Ground-state bootstrap of an anharmonic well in a magnetic field

A spinless particle of unit mass and charge moves in ℝ², with ħ = 1, in a uniform field B = 4 across the plane. H = ½(p − A)² + V, with A = ½B(−y, x) and
  V = 0.5x² + 0.5x⁴ + 0.5y² + 0.5y⁴ − y.
Bound the ground energy E₀ on both sides.

Bounds, including those on V and trial energies, are rounded outwards (lower ones down, upper ones up). Widths, growth factors and percentages come from the printed numbers, and keep two significant digits.

Expanded,
  H = 0.5p_x² + 0.5p_y² − 2xp_y + 2yp_x + 0.5x⁴ + 0.5y⁴ + 2.5x² + 2.5y² − y.
Means are averaged over the symmetry x → −x with complex conjugation. The equations of motion are
  i[H, x] = p_x + 2y
  i[H, y] = p_y − 2x
  i[H, p_x] = 2p_y − 2x³ − 5x
  i[H, p_y] = −2p_x − 2y³ − 5y + 1
and stationarity gives
  O = x: ⟨p_x⟩ + 2⟨y⟩ = 0
  O = p_y: −2⟨p_x⟩ − 2⟨y³⟩ − 5⟨y⟩ + 1 = 0
  O = xy: ⟨xp_y⟩ + ⟨yp_x⟩ − 2⟨x²⟩ + 2⟨y²⟩ = 0
  O = xp_x: ⟨p_x²⟩ + 2⟨xp_y⟩ + 2⟨yp_x⟩ − 2⟨x⁴⟩ − 5⟨x²⟩ = 0
  O = yp_y: ⟨p_y²⟩ − 2⟨xp_y⟩ − 2⟨yp_x⟩ − 2⟨y⁴⟩ − 5⟨y²⟩ + ⟨y⟩ = 0
No operator lowers the ground energy, so ⟨O†[H, O]⟩ ≥ 0:
  O = x − iy: −⟨xp_y⟩ + ⟨yp_x⟩ + 2⟨x²⟩ + 2⟨y²⟩ + 1 ≥ 0
  O = p_x + ip_y: −2⟨p_x²⟩ − 2⟨p_y²⟩ + 2⟨x³p_y⟩ − 2⟨y³p_x⟩ + 5⟨xp_y⟩ − 5⟨yp_x⟩ + ⟨p_x⟩ + 3⟨x²⟩ + 3⟨y²⟩ + 5 ≥ 0
  O = p_x − ip_y: 2⟨p_x²⟩ + 2⟨p_y²⟩ − 2⟨x³p_y⟩ + 2⟨y³p_x⟩ − 5⟨xp_y⟩ + 5⟨yp_x⟩ − ⟨p_x⟩ + 3⟨x²⟩ + 3⟨y²⟩ + 5 ≥ 0
  O = p_x − ix: −⟨p_x²⟩ + 2⟨xp_y⟩ − 2⟨yp_x⟩ − 2⟨x⁴⟩ − 2⟨x²⟩ + 3 ≥ 0
  O = p_y − iy: −⟨p_y²⟩ + 2⟨xp_y⟩ − 2⟨yp_x⟩ − 2⟨y⁴⟩ − 2⟨y²⟩ + ⟨y⟩ + 3 ≥ 0

The lowest Landau level and V ≥ −0.356, which a sum of squares proves, give E₀ ≥ 1.644. With mixed moments, H equals 2.065 + v†Gv, where the positive pivots of G's Gaussian elimination show that it is a sum of squares:
  v = (ip_y, p_x, y², x², y, ix, 1), G = [0.5, 0.4118, 0.1505, 0, 1.137, −1, −0.1814; 0.4118, 0.5, 0, 0, 1, −1.167, 0; 0.1505, 0, 0.5, 0, 0, −0.0366, −0.1762; 0, 0, 0, 0.5, 0, 0, −0.1172; 1.137, 1, 0, 0, 2.8524, −2.409, −0.3495; −1, −1.167, −0.0366, 0, −2.409, 2.7344, 0.0441; −0.1814, 0, −0.1762, −0.1172, −0.3495, 0.0441, 0.239], pivots ≈ 0.50, 0.16, 0.36, 0.50, 0.0023, 0.0011, 0.0058
So E₀ ≥ 2.065.

By themselves, squares O†O with O above weight 2 add nothing, since their leading terms can't cancel. They count in the rows that impose both ⟨O†O⟩ ≥ 0 and ⟨O†[H, O]⟩ ≥ 0. The weights are 1 for x and y and 2 for each momentum. The table has the least and greatest ⟨H⟩ that the constraints allow, for all O up to a weight, from exactly checked semidefinite duals. The width between them is relative to E₀ − min V ≈ 2.50.

constraints | free moments | lower | upper | width | seconds
squares only | 16 | 2.071 | none | — | 0.01
both, weight 2 | 13 | 2.071 | 2.34 | 0.11 | 0.02
both, weight 3 | 27 | 2.14813 | 2.1524 | 0.0017 | 0.06
both, weight 4 | 43 | 2.14845774 | 2.148480 | 8.9×10⁻⁶ | 0.3
both, weight 5 | 70 | 2.14845865 | 2.14845867 | 8.0×10⁻⁹ | 1

A trial state with 46 oscillator states a mode gives E₀ ≤ 2.14845866. With constraints left out at weight 3, each bound's distance from the opposite end of the best interval, [2.14845865, 2.14845866], grows by the factor in brackets:

restriction | lower | upper
momenta appear in no product | 2.138 (×32) | 2.33 (×46)
no O above weight 2 mixes variables | 2.14752 (×2.9) | 2.1544 (×1.5)
⟨O†[H, O]⟩ ≥ 0 only to weight 2, stationarity kept | 2.071 (×240) | 2.34 (×49)
⟨O†O⟩ only to weight 2 | 2.074 (×230) | 2.31 (×41)

With ⟨H⟩ at most the trial state's energy, the constraints bound other means, beside uncertified values.

mean of | certified at weight 3 | an optimum with squares only
L = xp_y − yp_x | [0.3530, 0.3558] | 0.35
x² + y² | [0.5660, 0.5676] | 0.59
y | [0.4162, 0.4173] | 0.41
x² − y² | [−0.1464, −0.1442] | −0.12
(x² + y²)² | [0.5864, 0.5896] | 0.47

The trial states (x + iy)ᵐ exp(−(x² + y²)/4v) have energies
  m = 0: 0.25/v + 5v + 3v² ≤ 2.370 at v = 0.2
  m = 1: 0.5/v − 2 + 10v + 9v² ≤ 2.857 at v = 0.19
At B = 0, weight 3 and a trial state put the ground energy in [1.2076, 1.2098], so the diamagnetic shift is in [0.93865, 0.94086]. Keeping the zero-field state adds B²⟨x² + y²⟩/8 ≈ 1.429, which is 52% above the shift's upper bound. In other fields, at weight 3:

B | E₀ | ⟨xp_y − yp_x⟩
2 | [1.482, 1.493] | [0.142, 0.155]
6 | [2.9893, 2.9913] | [0.6269, 0.6353]
8 | [3.9029, 3.9041] | [0.9396, 0.9467]